Random springs in a harmonic zincblende lattice: the zero-point energy

Atoms of mass 1 (A) and 3 (B) on an infinite zincblende lattice of A and B atoms move in three dimensions. A spring along the unit vector d costs ½K(d·(x_i − x_j))², with K = 4 to first neighbours (2 springs per atom) and K = 1 to second neighbours (6 springs per atom). Independently, with probability 1/2, each spring has its stiffness multiplied by 1/9.
Bound the quantum ground-state energy per atom, e, with ħ = 1.

Bounds and ranges, including those in percent, are rounded outwards (lower ends down, upper ends up). Gaps and other percentages come from the printed bounds.

Let ξ = 1 or 1/9 be the factor on a spring's stiffness, so that ξ_k = ⟨ξᵏ⟩ = 5/9, 41/81, 365/729, 3281/6561. With D the force-constant matrix in mass-weighted coordinates, e = ½ tr √D per atom. This is 3.4444 to 3.4461 if every ξ = 1, and 1.1481 to 1.1487 if every ξ = 1/9. It is jointly concave in the ξ's and, as a trace norm, jointly convex in their square roots. By Jensen's inequality, the uniform crystal with ξ = 5/9 gives e ≤ 2.569, and that with ξ = 4/9 = ⟨√ξ⟩² gives e ≥ 2.296. The latter is also the energy of two pure domains, up to rounding.

At most μ₀ = 3 modes per atom can have ω > 0. The moments μ_k = tr Dᵏ per atom are sums over closed walks on the springs. Staying on one has the weight K(1/m_i + 1/m_j), and stepping to another at the same atom ±K/m times the cosine of their angle. Using one spring j times brings a factor ξ_j:
μ₁ = (56/3)ξ₁ = 280/27
μ₂ = (632/9)ξ₂ + (2780/27)ξ₁² = 147236/2187
μ₃ = (8864/27)ξ₃ + (28880/27)ξ₁ξ₂ + (100580/243)ξ₁³ ≈ 536.1329
μ₄ = (135008/81)ξ₄ + (1507520/243)ξ₁ξ₃ + (5329718/2187)ξ₂² + (18947252/2187)ξ₁²ξ₂ + (1912189/2187)ξ₁⁴ ≈ 4620.302

Now 2e sums ω over the modes, and μ_k sums ω²ᵏ. By Hölder's inequality, e ≤ ½√(μ₀μ₁) ≤ 2.789 and e ≥ ½√(μ₁³/μ₂) ≥ 2.035. Polynomials that are nonnegative for ω ≥ 0 and have no odd power beyond ω, summed over the modes, do better:
(ω − 1)²(ω − 3)²(ω² + 8ω + 19) = ω⁶ − 23ω⁴ + 235ω² − 384ω + 171 ≥ 0, so 768e ≤ 171μ₀ + 235μ₁ − 23μ₂ + μ₃, or e ≤ 2.524.
ω(ω − 1.5)²(ω − 3)²(44ω³ + 396ω² + 1251ω + 1458) = 44ω⁸ − 1026ω⁶ + 8322.75ω⁴ − 33716.25ω² + 29524.5ω ≥ 0, so 59049e ≥ 33716.25μ₁ − 8322.75μ₂ + 1026μ₃ − 44μ₄, or e ≥ 2.305.

Such polynomials with n double roots need the moments up to μ_2n, and the best roots are Gauss nodes. The moments are exact, from an expansion in the fluctuations of ξ with the listed number of terms.
n | μ_2n/μ_(2n−1) | terms | e ≥ | e ≤ | gap/upper bound | seconds from n − 1 to n
2 | 8.62 | 12570 | 2.309 | 2.515 | 8.2% | 0.04
3 | 9.25 | 321054 | 2.392 | 2.482 | 3.6% | 1
In all, 2.392 ≤ e ≤ 2.482.

The random mixture lies 4.1% to 8.1% above two pure domains. At other probabilities, with n = 3 or the domains for the lower bound:
probability | μ₁ | μ₂ | e ≥ | e ≤ | excess over domains
0.1 | 2296/135 | 148.76 | 3.225 | 3.280 | 0.2% to 2.1%
0.25 | 392/27 | 115.17 | 2.933 | 3.000 | 2.1% to 4.6%
0.75 | 56/9 | 7204/243 | 1.769 | 1.880 | 2.6% to 9.2%
0.9 | 56/15 | 4828/405 | 1.377 (domains) | 1.470 | at most 6.7%